Five strictly correlated dipoles in a row of four model atoms

On a continuous line, the density ρ is a sum of normalized peaks, with weights 2 for exp(−2|x|), 1 for exp(−2|x − 3|), 1 for exp(−1.5|x − 8|) and 1 for exp(−|x − 12|). Pairs at distance d repel with w = 1/d³. V is the least mean repulsion of any plan, a joint distribution of the five positions with density ρ.

Bounds on the repulsion are rounded outwards (lower ones down, upper ones up), but the terms of a sum to the nearest. Gaps come from the printed numbers.

Let N(x) be the mean number to the left of x. For falling, convex w, Seidl's plan is optimal (Colombo, De Pascale and Di Marino): draw t uniformly from (0, 1), and put the dipoles where N(x) = t, t + 1, t + 2, t + 3 and t + 4. It keeps the count in every interval as steady as whole numbers allow. Here the dipoles' territories meet at x = 0.00, 1.67, 5.12 and 9.60.

To bound its energy, cut t into K equal slices. Since w is convex, a pair's mean repulsion in a slice is at least w at its mean distance (Jensen), and at most the chord of w there, drawn across all distances that the positions' ranges allow (w at the least, if they are unbounded). For K = 5, with the chords from unrounded positions:
t | ranges of the positions | mean positions | repulsion ≥ | ≤
0 to 0.2 | −∞ to −0.81, 0.00 to 0.11, 1.67 to 2.56, 5.12 to 7.37, 9.60 to 11.11 | −1.31, 0.05, 2.20, 6.74, 10.45 | 0.398 + 0.023 + 0.002 + 0.001 + 0.101 + 0.003 + 0.001 + 0.011 + 0.002 + 0.020 ≥ 0.56 | 2.23
0.2 to 0.4 | −0.81 to −0.46, 0.11 to 0.25, 2.56 to 2.89, 7.37 to 7.84, 11.11 to 11.78 | −0.612, 0.179, 2.742, 7.632, 11.480 | 2.0206 + 0.0265 + 0.0018 + 0.0006 + 0.0594 + 0.0024 + 0.0007 + 0.0086 + 0.0015 + 0.0176 ≥ 2.13 | 3.48
0.4 to 0.6 | −0.46 to −0.26, 0.25 to 0.45, 2.89 to 3.11, 7.84 to 8.13, 11.78 to 12.23 | −0.351, 0.347, 3.002, 7.987, 12.003 | 2.941 + 0.027 + 0.002 + 0.001 + 0.053 + 0.002 + 0.001 + 0.008 + 0.001 + 0.015 ≥ 3.05 | 4.76
0.6 to 0.8 | −0.26 to −0.11, 0.45 to 0.79, 3.11 to 3.46, 8.13 to 8.56, 12.23 to 12.92 | −0.181, 0.604, 3.267, 8.324, 12.532 | 2.067 + 0.024 + 0.002 + 0.0005 + 0.053 + 0.002 + 0.001 + 0.008 + 0.001 + 0.013 ≥ 2.17 | 3.51
0.8 to 1 | −0.11 to 0.00, 0.79 to 1.67, 3.46 to 5.12, 8.56 to 9.60, 12.92 to ∞ | −0.054, 1.144, 3.920, 8.982, 13.917 | 0.582 + 0.016 + 0.001 + 0.0004 + 0.047 + 0.002 + 0.0005 + 0.008 + 0.001 + 0.008 ≥ 0.66 | 1.45

Averaging over the slices, with the last upper bound standing for V in gap/V:
K | V ≥ | V ≤ | gap/V | time
1 | 1.22 | no bound | – | 0.02 s
2 | 1.23 | 20.40 | 1059% | 0.02 s
5 | 1.714 | 3.086 | 76% | 0.04 s
20 | 1.804 | 1.880 | 4.2% | 0.2 s
100 | 1.8102 | 1.8135 | 0.18% | 0.8 s
500 | 1.810552 | 1.810698 | 0.0081% | 4 s

The dual certificate is the Kantorovich potential u, whose slope at x is the leftward force from the other dipoles when one is at x. With u(−∞) = 0, uncertified and from unrounded positions:
x | ρ | N(x) | the others | u′ | u
−2 | 0.037 | 0.018 | 0.0, 1.8, 5.8, 9.8 | 0.20 | 0.15
−1 | 0.27 | 0.136 | 0.1, 2.4, 7.1, 10.8 | 2.30 | 0.92
0 | 2.0 | 1.001 | −3.3, 1.7, 5.2, 9.6 | 0.36 | 8.21
1 | 0.29 | 1.874 | −0.1, 3.7, 8.8, 13.4 | −2.25 | 1.04
2 | 0.17 | 2.049 | −1.5, 0.0, 6.4, 10.1 | −0.21 | 0.29
3 | 1.0 | 2.498 | −0.3, 0.3, 8.0, 12.0 | −0.08 | 0.17
4 | 0.14 | 2.933 | 0.0, 1.3, 9.1, 14.0 | −0.06 | 0.10
5 | 0.027 | 2.997 | 0.0, 1.7, 9.6, 17.1 | −0.02 | 0.06
6 | 0.041 | 3.025 | −1.8, 0.0, 1.8, 9.8 | 0.0008 | 0.05
7 | 0.17 | 3.115 | −1.1, 0.1, 2.3, 10.6 | 0.01 | 0.06
8 | 0.76 | 3.509 | −0.3, 0.4, 3.0, 12.0 | 0.01 | 0.07
9 | 0.19 | 3.913 | 0.0, 1.2, 3.9, 13.8 | 0.0003 | 0.07
10 | 0.11 | 4.043 | −1.6, 0.0, 2.0, 6.3 | −0.02 | 0.06
11 | 0.19 | 4.178 | −0.9, 0.1, 2.5, 7.3 | −0.02 | 0.04
12 | 0.50 | 4.499 | −0.3, 0.3, 3.0, 8.0 | −0.01 | 0.03
13 | 0.18 | 4.816 | −0.1, 0.8, 3.5, 8.6 | −0.01 | 0.02
14 | 0.068 | 4.932 | 0.0, 1.2, 4.0, 9.1 | −0.01 | 0.01
15 | 0.025 | 4.975 | 0.0, 1.5, 4.5, 9.4 | −0.003 | 0.01

Moving the peaks, with their shapes fixed (K = 200):
centres | V ≥ | V ≤
0, 1.5, 4, 6 | 3.1503 | 3.1515
0, 2.25, 6, 9 | 2.08018 | 2.08106
0, 4.5, 12, 18 | 1.69302 | 1.69387
0, 6, 16, 24 | 1.67116 | 1.67202